Weighted cluster bounds for the t–J model on a chain with triangles, pentagons and four sites per cell at n = 1/2

Spin-½ electrons move on an infinite one-dimensional lattice with sites A, B, C and D in each cell, and the operators c are projected so that no site is doubly occupied. Each cell's bonds, with the far end's cell offset in brackets, are of four types:
  α: A–C, B–D
  β: A–D, B–C
  γ: C–D
  δ: A–C(1), B–D(1)
Coordination numbers are 3 for A and B, and 4 for C and D.

  H = Σ_bonds [−t T_ij + J(S_i·S_j − (1/4) n_i n_j)],

with T_ij = Σ_σ (c†_iσ c_jσ + h.c.), n_i = n_i↑ + n_i↓ and S_i the spin at i. Here t = 1 and J = 0.4. There are n = 1/2 electrons per site, or 2 per cell, and e is the ground-state energy per site. How well do clusters of 2 to 10 sites bound e from below?

Bounds are rounded outwards (lower ones down, upper ones up). Unless stated otherwise, gaps and percentages come from the printed numbers.

Single bonds. First write H as a sum of two-site operators h.
  α, 2 per cell (1 = A, 2 = C): h = −T_12 + 0.4 S_1·S_2 − 0.1 n_1 n_2. With N = 0 to 2 electrons the lowest levels are 0, −1 and −0.4.
  β, 2 per cell (1 = A, 2 = D): the same h as α.
  γ, 1 per cell (1 = C, 2 = D): the same h as α.
  δ, 2 per cell (1 = A, 2 = C): the same h as α.
The minima add, so e ≥ [2 × (−1) + 2 × (−1) − 1 + 2 × (−1)]/4 = −1.7500.

Upper bounds come from trial states. Uncorrelated sites, filled at random, have energy −0.04375. A Fermi sea with one fixed spin direction on each site (a net spin of 0.25 per site) gives e ≤ −0.8276. Matrix-product states of bond dimension 16 and 40 give e ≤ −0.9945 and −0.9958. A gap is the distance from a lower bound to −0.9958, relative to the energy −0.04375 + 0.9958 ≈ 0.9521 gained over the uncorrelated sites.

Anderson's clusters. Averaging a ground state over the lattice's symmetries keeps its energy and gives equivalent terms equal means. The equivalent sites are A ~ B and C ~ D. So if a cluster operator h has the same total coefficient, for each type of term, as one cell of H − μ Σ n_i, then 4e − 2μ = ⟨h⟩, which is at least the lowest level λ of h over all sectors of particle number and Sᶻ. Each bound has its own best μ, and a cluster's means refer to a mixture of the lowest states of h with the right density. Several clusters (I, II, …) may share h, and then their λ add. In equal sharing, each of them counts once for every symmetric copy that it has per cell. The table gives the lower bound on e when each total is shared equally, and when the shares are optimized. Sites are named by position, so B1 is site B of cell 1.
row | sites | shape | bonds | largest sector | equal weights | optimized | gap | seconds
(a) | A0 C0 D0; A0 C1 D1 | triangle; path | 1α 1β 1γ; 1γ 1δ | 6 | −1.4208 | −1.3349 | 36% | 0.1
(b) | A0 C0 D0; A0 C0 C1 | triangle; path | 1α 1β 1γ; 1α 1δ | 6 | −1.3570 | −1.3271 | 35% | 0.1
(c) | A0 A1 C1 D1 | triangle, one dangling site | 1α 1β 1γ 1δ | 12 | −1.3310 | −1.3271 | 35% | <0.1
(d) | A0 C0 D0 C1 | triangle, one dangling site | 1α 1β 1γ 1δ | 12 | −1.2899 | −1.2890 | 31% | <0.1
(e) | A0 B0 C0 D0 C1 | two triangles, one dangling site | 2α 2β 1γ 1δ | 30 | −1.2100 | −1.1867 | 20% | 0.1
(f) | A0 A1 B1 C1 D1 | two triangles, one dangling site | 2α 2β 1γ 1δ | 30 | −1.1607 | −1.1230 | 13% | 0.1
(g) | A0 B0 C0 D0 C1 D1 | two triangles, two 5-rings | 2α 2β 2γ 2δ | 90 | −1.0696 | −1.0477 | 5.5% | 0.2
(h) | A0 B0 A1 B1 C1 D1 | two triangles, two dangling sites | 2α 2β 1γ 2δ | 90 | −1.1107 | −1.1018 | 11% | 0.1
(i) | A0 B0 C0 D0 A1 C1 D1 | three triangles, two 5-rings | 3α 3β 2γ 2δ | 210 | −1.0609 | −1.0435 | 5.0% | 0.7
(j) | A0 B0 A1 B1 C1 D1 C2 | two triangles, three dangling sites | 2α 2β 1γ 3δ | 210 | −1.0856 | −1.0693 | 7.7% | 0.4
(k) | A0 B0 C0 D0 A1 B1 C1 D1 | four triangles, two 5-rings | 4α 4β 2γ 2δ | 560 | −1.0487 | −1.0408 | 4.7% | 0.6
(l) | A0 B0 C0 D0 A1 B1 C1 D1 C2 | four triangles, two 5-rings, one dangling site | 4α 4β 2γ 3δ | 1680 | −1.0665 | −1.0308 | 3.7% | 4
(m) | A0 A1 B1 C1 D1 A2 B2 C2 D2 | four triangles, two 5-rings, one dangling site | 4α 4β 2γ 3δ | 1680 | −1.0502 | −1.0278 | 3.4% | 3
(n) | A0 B0 C0 D0 A1 B1 C1 D1 C2 D2 | four triangles, four 5-rings | 4α 4β 3γ 4δ | 4200 | −1.0389 | −1.0099 | 1.5% | 7
(o) | A0 B0 A1 B1 C1 D1 A2 B2 C2 D2 | four triangles, two 5-rings, two dangling sites | 4α 4β 2γ 4δ | 4200 | −1.0557 | −1.0203 | 2.6% | 10
With equal weights (j), (l), (m) and (o) each lose to some smaller cluster. Optimized, (l) with 9 sites beats every equal-weight row.

Number the sites as listed, from 1. Row (a) has bonds α 12, β 13, γ 23 in I and γ 23, δ 12 in II. Its optimized weights, at μ = −0.74, round to
  h on I = −2 T_12 − 2 T_13 + 0.61 T_23 + 0.8 S_1·S_2 + 0.8 S_1·S_3 + 0.59 S_2·S_3 − 0.2 n_1 n_2 − 0.2 n_1 n_3 + 2.21 n_2 n_3 + 1.02 n_1 − 0.52 n_2 − 0.51 n_3.
  h on II = −1.61 T_23 − 2 T_12 − 0.19 S_2·S_3 + 0.8 S_1·S_2 − 2.31 n_2 n_3 − 0.2 n_1 n_2 + 0.46 n_1 + 1.41 n_2 + 1.1 n_3.
With 0, 1, 2, … electrons the lowest levels are about 0.00, −2.309, −2.310, 1.15 on I; 0.00, −1.553, −1.549, −0.15 on II. The proved minima give e ≥ [−2.3101 − 1.5535 − 0.74 × 2]/4 = −1.3359. A separate certificate, not shown, has less rounded coefficients, and its own minima over all particle numbers give −1.3349.

Row (e) has bonds α 13 24, β 14 23, γ 34, δ 15. Its optimized weights, at μ = −0.22, round to
  h = −1.4 T_13 − 0.6 T_24 − 1.4 T_14 − 0.6 T_23 − T_34 − 2 T_15 + 0.4 S_1·S_3 + 0.4 S_2·S_4 + 0.4 S_1·S_4 + 0.4 S_2·S_3 + 0.4 S_3·S_4 + 0.8 S_1·S_5 − 0.01 n_1 n_3 − 0.19 n_2 n_4 − 0.01 n_1 n_4 − 0.19 n_2 n_3 − 0.1 n_3 n_4 − 0.2 n_1 n_5 + 0.3 n_1 + 0.14 n_2 + 0.14 n_3 + 0.13 n_4 + 0.17 n_5.
The levels are about 0.00, −3.01, −4.304, −4.309, −3.31, −0.82. The proved minimum gives e ≥ [−4.3088 − 0.22 × 2]/4 = −1.1872. A separate certificate with less rounded coefficients gives −1.1867.

Row (f) has bonds α 24 35, β 25 34, γ 45, δ 14. Its optimized weights, at μ = 0.43, round to
  h = −1.67 T_24 − 0.33 T_35 − 0.33 T_25 − 1.67 T_34 − T_45 − 2 T_14 + 0.62 S_2·S_4 + 0.18 S_3·S_5 + 0.18 S_2·S_5 + 0.62 S_3·S_4 + 0.4 S_4·S_5 + 0.8 S_1·S_4 − 0.43 n_2 n_4 + 0.23 n_3 n_5 + 0.23 n_2 n_5 − 0.43 n_3 n_4 − 0.1 n_4 n_5 − 0.2 n_1 n_4 + 0.06 n_1 − 0.46 n_2 − 0.46 n_3 − 0.05 n_4 − 0.81 n_5.
The levels are about 0.00, −3.60, −5.351, −5.354, −5.361, −3.36. The proved minimum gives e ≥ [−5.3611 + 0.43 × 2]/4 ≥ −1.1253. A separate certificate with less rounded coefficients gives −1.1230.

Row (g) has bonds α 13 24, β 14 23, γ 34 56, δ 15 26. In its certificate, at μ = 0.1, h is the sum over rows of the coefficient times the average of the operators.
operators | equal share | mean at equal shares (uncertified) | optimized coefficient, rounded
T_ij on γ bonds, total −1:
  T_34 | 1/2 | 0.59 | 0.15
  T_56 | 1/2 | 0.76 | −1.15
S_i·S_j on γ bonds, total 0.4:
  S_3·S_4 | 1/2 | −0.15 | −0.03
  S_5·S_6 | 1/2 | −0.08 | 0.43
n_i n_j on γ bonds, total −0.1:
  n_3 n_4 | 1/2 | 0.20 | 1.73
  n_5 n_6 | 1/2 | 0.14 | −1.83
n_i on C and D, total −0.2:
  n_3, n_4 | 1/2 | 0.50 | −2.33
  n_5, n_6 | 1/2 | 0.53 | 2.13
The terms that leave no choice add −2(T_13 + T_24)/2 − 2(T_14 + T_23)/2 − 2(T_15 + T_26)/2 + 0.8(S_1·S_3 + S_2·S_4)/2 − 0.2(n_1 n_3 + n_2 n_4)/2 + 0.8(S_1·S_4 + S_2·S_3)/2 − 0.2(n_1 n_4 + n_2 n_3)/2 + 0.8(S_1·S_5 + S_2·S_6)/2 − 0.2(n_1 n_5 + n_2 n_6)/2 − 0.2(n_1 + n_2)/2.
The levels are about 0.00, −2.76, −4.391, −4.390, −4.393, −3.71, −2.26. The proved minimum gives e ≥ [−4.3930 + 0.1 × 2]/4 ≥ −1.0483. A separate certificate with less rounded coefficients gives −1.0477. Equal weights let ⟨T_56⟩ exceed ⟨T_34⟩ by 0.17, and the optimum brings both to about 0.57.

Reweighting (g) gains 0.0219, or 30% of its gap at equal weights. By the unrounded bounds of separate runs, reweighting only T_ij gives 16% of that gain, only S_i·S_j gives 8%, only n_i n_j gives 7% and only n_i gives 4%. Reweighting all but T_ij gives 57%, all but S_i·S_j gives 73%, all but n_i n_j gives 74% and all but n_i gives 22%.

The gap 0.0519 of (g) splits among the terms of H by the difference of their uncertified means:
term | coefficient per site | mean in the bound | in the best trial state | part of the gap
T_ij on α bonds | −0.5 | 0.597 | 0.641 | −0.022
T_ij on β bonds | −0.5 | 0.597 | 0.641 | −0.022
T_ij on γ bonds | −0.25 | 0.574 | 0.570 | 0.001
T_ij on δ bonds | −0.5 | 0.448 | 0.246 | 0.101
S_i·S_j on α bonds | 0.2 | −0.083 | −0.095 | −0.002
S_i·S_j on β bonds | 0.2 | −0.083 | −0.095 | −0.002
S_i·S_j on γ bonds | 0.1 | −0.151 | −0.169 | −0.002
n_i n_j on δ bonds | −0.05 | 0.196 | 0.235 | −0.002
Four smaller terms, not listed, make up 0.002.

Result: −1.0099 ≤ e ≤ −0.9958, a gap of 1.5%. The lower bound comes from row (n), by a separate certificate that is not shown. The best mean-field energy found, −0.8276, is too high by 0.1682 to 0.1823.